Sums of squares for the gap of a qutrit chain with a matrix-product ground state

On an infinite chain with the states |0⟩, |1⟩, |2⟩, Ω has amplitudes ⋯A(s₁)A(s₂)⋯, where
A(0) = [[1,1], [−1,2]]
A(1) = [[2,−1], [1,−1]]
A(2) = [[0,2], [1,1]]
In H = Σhᵢ, each h projects 2 adjacent sites on the kernel of their density matrix in Ω. Bound the bulk gap Δ.

All bounds are rounded outwards (lower ones down, upper ones up). The percentage width comes from the printed bounds, as does the percentage after “at least”, which is rounded down.

The entries of A(s₁)A(s₂) give the 2-site states that occur in Ω:
(1,1): 3|01⟩ + |02⟩ + 3|10⟩ + 3|11⟩ − |12⟩ − 2|20⟩ + 2|21⟩ + 2|22⟩
(1,2): 3|00⟩ − 2|01⟩ + 3|02⟩ − |11⟩ + 3|12⟩ + 4|20⟩ − 2|21⟩ + 2|22⟩
(2,1): −3|00⟩ + 2|02⟩ + 2|10⟩ + |11⟩ − |12⟩ + 3|21⟩ + |22⟩
(2,2): 3|00⟩ − |01⟩ − |10⟩ + |12⟩ + 3|20⟩ − 2|21⟩ + 3|22⟩
They span 4 of 9 dimensions. Products of length 2 span all 2×2 matrices and 3 sites have exactly 4 zero-energy states. So on any longer stretch those differ only by their end indices, and Ω is the infinite chain's only one. The range of h is the orthogonal complement, spanned by these vectors:
|00⟩ − 2|01⟩ + |10⟩ − |12⟩ − |20⟩
|00⟩ + |10⟩ + |11⟩ − 2|12⟩ + 2|20⟩ − 2|22⟩
|00⟩ − |02⟩ − |10⟩ + 2|12⟩ + 3|21⟩
|00⟩ + |01⟩ + |02⟩ − 2|10⟩ − 2|11⟩ − |20⟩ + 2|21⟩ + |22⟩
|00⟩ + |01⟩ − |02⟩ + 2|10⟩ − 3|11⟩ − |12⟩ + |20⟩ + |21⟩

The transfer map E(X) = ΣA(s)XA(s)ᵀ is [[5,−1,−1,6], [1,0,0,5], [1,0,0,5], [3,−2,−2,6]] on X₁₁,X₁₂,X₂₁,X₂₂. From x(x³ − 11x² + 34x − 58) = 0 its top eigenvalue is λ = 7.497, with left eigenvector L = [[1,−0.4323], [−0.4323,1.120]] and right R = [[1,0.5284], [0.5284,0.5922]]. The next in modulus is 2.78e^(±0.28πi), so the correlation length is 1.01.

One site has density matrix [[0.380,0.146,0.147], [0.146,0.244,0.0668], [0.147,0.0668,0.376]]. A single mode Σₓe^(ikx)(Oₓ − ⟨O⟩)Ω is orthogonal to Ω, so Δ is at most its energy f/S, where f and S are the Fourier sums over all x of ⟨O₀†HOₓ⟩ and of the connected Cₓ = ⟨O₀†Oₓ⟩. Cₓ and S come from unrounded values:
O | ⟨O⟩ | C₀, C₁, C₂ | f | k | S | Δ ≤
|0⟩⟨0| | 0.380 | 0.236, 0.00635, 0.00354 | 0.351 − 0.0522 cos k | 0 | 0.256 | 1.17
|0⟩⟨1| | 0.146 | 0.223, 0.0448, −0.0194 | 0.220 + 0.0268 cos k | π/3 | 0.319 | 0.732
|0⟩⟨2| | 0.147 | 0.354, 0.0450, −0.00850 | 0.362658 + 0.0162866 cos k | π/3 | 0.430664 | 0.861
|1⟩⟨0| | 0.146 | 0.359, 0.0448, −0.0194 | 0.4784 + 0.06233 cos k | π/3 | 0.4548 | 1.13
|1⟩⟨1| | 0.244 | 0.184, 0.0201, 0.0105 | 0.265 + 0.000793 cos k | 0 | 0.248 | 1.08
|1⟩⟨2| | 0.0668 | 0.371, −0.0380, 0.00818 | 0.475 − 0.0632 cos k | π | 0.462 | 1.17
|2⟩⟨0| | 0.147 | 0.359, 0.0450, −0.00850 | 0.3120 + 0.04334 cos k | π/3 | 0.4351 | 0.767
|2⟩⟨1| | 0.0668 | 0.240, −0.0380, 0.00818 | 0.2097 − 0.07392 cos k | 0 | 0.1782 | 0.762
|2⟩⟨2| | 0.376 | 0.235, 0.0473, 0.0194 | 0.2432 + 0.03109 cos k | 0 | 0.3676 | 0.747
Optimizing a plane wave of one tensor B that replaces the A's on 1, 2, 3, 4, 5 sites (8, 24, 72, 216, 648 parameters, 3 s) gives Δ ≤ 0.230, 0.222, 0.221, 0.221, 0.220 at k = 13π/48.

Lower bounds. Let εₘ be the least nonzero level of m consecutive terms with open ends. Terms more than 1 apart commute, so their products are ≥ 0, and ‖h‖ ≤ 1. Squaring the block and adding its translates, as Knabe did, then gives Δ ≥ (mεₘ − 1)/(m − 1), which no length below makes positive. More flexibly, a semidefinite program makes Σᵢⱼhᵢhⱼ/(m − |i − j|) − γΣhᵢ/m + Y⊗1 − 1⊗Y ≥ 0 on the block, where Y acts on the excited states of m − 1 terms, within each class of strings that they connect. Over all translates Y cancels and only distant products are missing, so H² ≥ γH and Δ ≥ γ.
m | largest matrix | εₘ ≥ | unknowns in Y | γ | seconds
2 | 27 | 0.0790 | 15 | fails (≈ −0.24) | 0.01
3 | 81 | 0.1014 | 276 | 0.168 | 0.1
4 | 243 | 0.1290 | 3003 | 0.209 | 9

What mattered at m = 3. Each version of that inequality is limited by a worst block state (uncertified), whose products at distance 0, 1, … add up to about the best γ, in units of its energy. With Y = 0 it has 34, 51, 15% of its energy on successive terms, whereas Y forces equal shares.
version | products by distance | γ
Y = 0 | 1.000, −1.316, 0.014 | none
no products beyond distance 1 | 1.000, −1.147 | none
full | 1.000, −0.901, 0.069 | 0.168

So 0.209 ≤ Δ ≤ 0.220, a width of 5.0% of the upper bound. The level ε₄ ≤ 0.1291, with 26, 48, 21, 5% of its energy on successive terms, lies at least 38% below Δ: the ends put it inside the bulk gap. A ring of 9 sites has gap 0.225 (uncertified), but these bounds are for the infinite chain.